Positive operators on three qubits: is AB + BA ≥ 0?

X, Y, Z are Pauli matrices, and a string is a product of them. Show that A and B are nonnegative, and decide whether AB + BA ≥ 0, as it would be for numbers.
  (a) A = 5 + 2X₃ − 4X₁Z₃; B = 9 − 4Z₁ − Z₂X₃ − 3Z₃
  (b) A = 6 − 3X₃ + 4X₁Z₃; B = 5 + 2Z₁ − Z₂X₃ + 2Z₃
  (c) A = 3 + X₃ − 2X₁Z₃; B = 9 + 4Z₁ − Z₂X₃ + 4Z₃
  (d) A = 6 + 4X₃ + 4X₁Z₃; B = 8 + 3Z₁ + 3Z₂X₃ + 3Z₃

Bounds are rounded outwards (lower ones down, upper ones up).

(a) A sum Σ aP of mutually anticommuting strings squares to Σ a², so it is at least −√(Σ a²). Splitting the terms into such groups,
  2X₃ − 4X₁Z₃ ≥ −√(4 + 16) = −2√5
and A ≥ 5 − 2√5 ≥ 0.52. Likewise
  −Z₂X₃ − 3Z₃ ≥ −√(1 + 9) = −√10
  −4Z₁ ≥ −4
and B ≥ 5 − √10 ≥ 1.83. If A and B commuted, that would settle it. But AB − BA = 12iY₃ − 32iY₁Z₃ + 8iX₁Z₂Y₃.

Anticommuting pairs drop out of the symmetric product: AB + BA = 90 − 16Z₁X₃ − 4Z₂ + 36X₃ + 24X₁ − 72X₁Z₃ − 40Z₁ − 10Z₂X₃ − 30Z₃. The question is whether M = AB + BA = 90 + 2H is nonnegative, where H = −8Z₁X₃ − 2Z₂ + 18X₃ + 12X₁ − 36X₁Z₃ − 20Z₁ − 5Z₂X₃ − 15Z₃.

Take the state (unnormalized, with Z = 1 on ↑):
  5|↑↑↑⟩ + |↑↑↓⟩ + 3|↓↑↑⟩ − |↓↑↓⟩ on sites 1, 2 and 3, with ⟨X₁⟩ = 7/9, ⟨Z₁⟩ = ⟨Z₁X₃⟩ = 4/9, ⟨Z₂⟩ = 1, ⟨X₃⟩ = ⟨Z₂X₃⟩ = 1/9, ⟨Z₃⟩ = ⟨X₁Z₃⟩ = 8/9
This gives ⟨H⟩ = −8·(4/9) − 2 + 18·(1/9) + 12·(7/9) − 36·(8/9) − 20·(4/9) − 5·(1/9) − 15·(8/9) = −49. Then ⟨M⟩ = 90 + 2·(−49) = −8, so the inequality is false. M's least eigenvalue (uncertified) is about −8.769.

(b) Grouping the terms,
  −3X₃ + 4X₁Z₃ ≥ −√(9 + 16) = −5
and A ≥ 1. Likewise
  −Z₂X₃ + 2Z₃ ≥ −√(1 + 4) = −√5
  2Z₁ ≥ −2
and B ≥ 3 − √5 ≥ 0.76. But AB − BA = 12iY₃ − 16iY₁Z₃ − 8iX₁Z₂Y₃.

Now AB + BA = 60 − 12Z₁X₃ + 6Z₂ − 30X₃ + 16X₁ + 40X₁Z₃ + 24Z₁ − 12Z₂X₃ + 24Z₃. The question is whether M = AB + BA = 60 + 2H is nonnegative, where H = −6Z₁X₃ + 3Z₂ − 15X₃ + 8X₁ + 20X₁Z₃ + 12Z₁ − 6Z₂X₃ + 12Z₃.

Take the state:
  |↑↓↑⟩ + 3|↑↓↓⟩ + 6|↓↓↓⟩ on sites 1, 2 and 3, with ⟨X₁⟩ = 18/23, ⟨Z₁⟩ = −13/23, ⟨Z₂⟩ = −1, ⟨X₃⟩ = ⟨Z₁X₃⟩ = 3/23, ⟨Z₃⟩ = −22/23, ⟨X₁Z₃⟩ = −18/23, ⟨Z₂X₃⟩ = −3/23
This gives ⟨H⟩ = −6·(3/23) + 3·(−1) − 15·(3/23) + 8·(18/23) + 20·(−18/23) + 12·(−13/23) − 6·(−3/23) + 12·(−22/23) = −750/23 ≤ −32.6086. Then ⟨M⟩ = 60 + 2·(−750/23) = −120/23 ≤ −5.2173, so the inequality is false. M's least eigenvalue is about −5.370.

(c) Grouping the terms,
  X₃ − 2X₁Z₃ ≥ −√(1 + 4) = −√5
and A ≥ 3 − √5 ≥ 0.76. Likewise
  −Z₂X₃ + 4Z₃ ≥ −√(1 + 16) = −√17
  4Z₁ ≥ −4
and B ≥ 5 − √17 ≥ 0.87. But AB − BA = −8iY₃ + 16iY₁Z₃ + 4iX₁Z₂Y₃.

Now AB + BA = 54 + 8Z₁X₃ − 2Z₂ + 18X₃ − 16X₁ − 36X₁Z₃ + 24Z₁ − 6Z₂X₃ + 24Z₃. The question is whether M = AB + BA = 54 + 2H is nonnegative, where H = 4Z₁X₃ − Z₂ + 9X₃ − 8X₁ − 18X₁Z₃ + 12Z₁ − 3Z₂X₃ + 12Z₃.

Take the state:
  |↑↑↓⟩ − 3|↓↑↓⟩ on sites 1, 2 and 3, with ⟨X₁⟩ = −3/5, ⟨Z₁⟩ = −4/5, ⟨Z₂⟩ = 1, ⟨X₃⟩ = ⟨Z₁X₃⟩ = ⟨Z₂X₃⟩ = 0, ⟨Z₃⟩ = −1, ⟨X₁Z₃⟩ = 3/5
This gives ⟨H⟩ = −1 − 8·(−3/5) − 18·(3/5) + 12·(−4/5) + 12·(−1) = −143/5 = −28.6. Then ⟨M⟩ = 54 + 2·(−28.6) = −3.2, so the inequality is false. M's least eigenvalue is about −3.714.

(d) Grouping the terms,
  4X₃ + 4X₁Z₃ ≥ −√(16 + 16) = −4√2
and A ≥ 6 − 4√2 ≥ 0.34. Likewise
  3Z₂X₃ + 3Z₃ ≥ −√(9 + 9) = −3√2
  3Z₁ ≥ −3
and B ≥ 5 − 3√2 ≥ 0.75. But AB − BA = −24iY₃ − 24iY₁Z₃ + 24iX₁Z₂Y₃.

Now AB + BA = 96 + 24Z₁X₃ + 24Z₂ + 64X₃ + 24X₁ + 64X₁Z₃ + 36Z₁ + 36Z₂X₃ + 36Z₃. The question is whether M = AB + BA = 96 + 4H is nonnegative, where H = 6Z₁X₃ + 6Z₂ + 16X₃ + 6X₁ + 16X₁Z₃ + 9Z₁ + 9Z₂X₃ + 9Z₃.

Take the state:
  |↑↓↑⟩ − 2|↑↓↓⟩ − |↓↓↑⟩ − 3|↓↓↓⟩ on sites 1, 2 and 3, with ⟨X₁⟩ = 2/3, ⟨Z₁⟩ = −1/3, ⟨Z₂⟩ = −1, ⟨X₃⟩ = 2/15, ⟨Z₃⟩ = −11/15, ⟨X₁Z₃⟩ = −14/15, ⟨Z₁X₃⟩ = −2/3, ⟨Z₂X₃⟩ = −2/15
This gives ⟨H⟩ = 6·(−2/3) + 6·(−1) + 16·(2/15) + 6·(2/3) + 16·(−14/15) + 9·(−1/3) + 9·(−2/15) + 9·(−11/15) = −148/5 = −29.6. Then ⟨M⟩ = 96 + 4·(−29.6) = −22.4, so the inequality is false. M's least eigenvalue is about −22.877.